Moment hierarchy for the spin-1/2 XY model in a field on the anisotropic triangular lattice, J = (1, 0.2), h = 1.5

Spins 1/2 with Pauli matrices X, Y, Z sit on the infinite anisotropic triangular lattice. Its 2D cell has one site (A), and A(0,1) is A shifted by (0,1) cells. Each cell's three bonds form two symmetry classes:
class 1, J₁ = 1: A–A(0,1), A–A(1,−1) (making a connected net)
class 2, J₂ = 0.2: A–A(1,0) (making chains)
H = Σ J (XᵢXⱼ + YᵢYⱼ) − h Σ Zᵢ counts each bond once, with h = 1.5. Bound the ground-state energy per site, e.

Bounds and proved ranges are rounded outwards (lower ends down, upper ends up), and a tiny safety margin can shift even round values. Gaps and percentages come from the printed numbers.

Let t₁, t₂ be the means of ⟨XX + YY⟩ over each class and m that of ⟨Z⟩ over the sites. Then e = 2t₁ + 0.2 t₂ − 1.5 m. Averaged over spin rotations about z, a bond has ⟨XX⟩ = ⟨YY⟩ = t/2. Squares give a first bound. Products are symmetrized, so that anticommuting strings cancel, and a string outside H is bounded by ±1.
Call A site 0 and A(0,1), A(0,−1), A(1,−1), A(−1,1), A(1,0), A(−1,0) sites 1 to 6, with T₁ = X₀X₁+X₀X₂+X₀X₃+X₀X₄+Y₀Y₁+Y₀Y₂+Y₀Y₃+Y₀Y₄, T₂ = X₀X₅+X₀X₆+Y₀Y₅+Y₀Y₆ and T₃ = Z₀. For V = −2.1 − 0.33 T₁ − 0.01 T₂ + T₃,
  0 ≤ V² = 4.41 + 1.386 T₁ + 0.042 T₂ − 4.2 T₃ + 0.1089 T₁² + 0.0066 T₁T₂ − 0.66 T₁T₃ + 0.0001 T₂² − 0.02 T₂T₃ + T₃².
On average T₁ = 4t₁, T₂ = 2t₂, T₃ = m, T₁² ≤ 32 + 4t₂, T₁T₂ ≤ 8 + 4t₁, T₁T₃ = 0, T₂² ≤ 12, T₂T₃ = 0 and T₃² = 1, so 5.5704 t₁ + 0.5196 t₂ − 4.2 m ≥ −8.9488.
Multiplying by 5/14 gives e ≥ −3.196 + R, with the remainder R = 0.01058 t₁ + 0.01443 t₂ (rounded away from zero). Since t₁ ≥ −2 and t₂ ≥ −2, R ≥ −0.05002. So e ≥ −3.2461.

Any state bounds e from above. These repeat a unit along the given cell vectors, perhaps with commuting or disjoint gates on top, so that interval arithmetic can evaluate them on the infinite lattice.
optimized unit | repeated by | e ≤
two unentangled spins | (1,0) (1,−2) | −2.1125 + 10⁻⁶
two spins with 6 commuting gates exp(−iθSᶻSᶻ), one a bond, in local axes | (1,0) (1,−2) | −2.2323
one 16-site cluster | (4,−4) (2,2) | −2.2186
one 16-site cluster joined by three 4-site gates | (4,−4) (2,2) | −2.2525

The matrix ⟨P†Q⟩ over any list of operators is positive semidefinite in every state. A ground state averaged over symmetries keeps its energy, so entries can be equated under translations and 4 point operations, and many vanish or coincide by spin symmetries and time reversal. Optimizing over the remaining entries, or moments, is a semidefinite program, whose dual certificate is verified in interval arithmetic. The list is centred on A, with 1 included, and reach is the sum of an operator's sites' distances from the centre, in bonds. For example, with A, A(0,1), A(1,0), A(0,−1) as sites 0 to 3, the matrix's real part includes
P \ Q | X₀ | X₁ | X₂ | iZ₀Y₂ | iZ₀Y₃
X₀ | 1 | (1/2)t₁ | (1/2)t₂ | (1/2)t₂ | (1/2)t₁
X₁ | (1/2)t₁ | 1 | (1/2)t₁ | 0 | 0
X₂ | (1/2)t₂ | (1/2)t₁ | 1 | −⟨Z₀Z₂⟩ | 0
iZ₀Y₂ | (1/2)t₂ | 0 | −⟨Z₀Z₂⟩ | 1 | ⟨Y₂Y₃⟩
iZ₀Y₃ | (1/2)t₁ | 0 | 0 | ⟨Y₂Y₃⟩ | 1

rung | operators added (how many) | moments | e ≥ | relative gap to −2.2525 | uncertified t₁, t₂, m | seconds
1 | X, Y, Z to reach 1 (21); H's own bond strings to reach 1 (12) | 20 | −2.6009 | 15% | −1.13, 0.97, 0.36 | <0.1
2 | X, Y, Z to reach 3 (111); H's own bond strings to reach 4 (84) | 262 | −2.6008 | 15% | −1.13, 0.97, 0.36 | 0.4
3 | other Pauli strings on bonds to reach 2 (84) | 468 | −2.3479 | 4.2% | −1.01, 0.79, 0.33 | 0.7
4 | products of spins two steps apart to reach 2 (189) | 1122 | −2.3114 | 2.6% | −0.99, 0.81, 0.33 | 2
5 | X, Y, Z to reach 4 (183); three-spin products to reach 2 (405) | 3270 | −2.2937 | 1.8% | −0.98, 0.81, 0.33 | 29
Three-spin products live on connected triples.

Starting from rung 4's −2.3114, each group of operators is either dropped or extended by one shell, and the extensions' gains were used to choose rung 5:
operators | e ≥ if dropped | next reach (how many) | moments | e ≥ if extended
X, Y, Z | −2.3394 | 4 (183) | 1435 | −2.3072
H's own bond strings | −2.3223 | 5 (144) | 1454 | −2.3110
other Pauli strings on bonds | −2.3433 | 3 (210) | 1569 | −2.3068
products of spins two steps apart | −2.3479 | 3 (405) | 2040 | −2.3078
three-spin products | absent | 2 (405) | 2199 | −2.2998
Dropping products of spins two steps apart costs most, 0.0365 or 62% of that rung's gap. Of the extensions that were run, that of three-spin products gains most, 0.0116 or 20% of that rung's gap.

Rung 5 raises the −3.2461 worked out above to −2.2937, with a separate certificate that isn't printed. So −2.2937 ≤ e ≤ −2.2525, which is 0.1400 to 0.1812 below the unentangled state's −2.1125. Diagonalizing 16 sites with periods (4,0) (2,−4) gives an uncertified −2.3175, which the lower bound rules out for the infinite lattice. Minimizing and maximizing a mean under rung 4 and e ≤ −2.2525 bounds it too.
symmetry-averaged mean | rung 5, uncertified | best trial state | proved range
t₁ | −0.977 | −0.947 | −1.093 to −0.821
t₂ | 0.813 | 0.814 | 0.553 to 0.982
m | 0.334 | 0.347 | 0.160 to 0.499
XX on A–A(1,1) (2 steps) | −0.374 | not run | −0.471 to −0.138
XX on A–A(1,−2) (2 steps) | 0.433 | not run | 0.323 to 0.525
XX on A–A(2,1) (3 steps) | −0.366 | not run | −0.515 to 0.203
XX on A–A(1,2) (3 steps) | 0.373 | not run | not run
XX on A–A(2,2) (4 steps) | 0.376 | not run | not run

At other values of h, rung 4 and a state with commuting gates, its repeating unit and angles chosen afresh for each row, give these bounds, beside the rung's uncertified means:
h | e ≥ | e ≤ | relative gap | t₁ | t₂ | m | XX on A–A(1,1)
0 | −2.0726 | −1.9747 | 5.0% | −1.12 | 0.86 | 0.00 | −0.39
0.5 | −2.0993 | −2.0028 | 4.8% | −1.11 | 0.86 | 0.11 | −0.39
1 | −2.1780 | −2.0878 | 4.3% | −1.07 | 0.85 | 0.21 | −0.39
2 | −2.5057 | −2.4400 | 2.7% | −0.87 | 0.74 | 0.45 | −0.34
2.5 | −2.7662 | −2.7161 | 1.8% | −0.71 | 0.62 | 0.59 | −0.28
3.5 | −3.5079 | −3.4999 | 0.23% | −0.18 | 0.18 | 0.91 | −0.09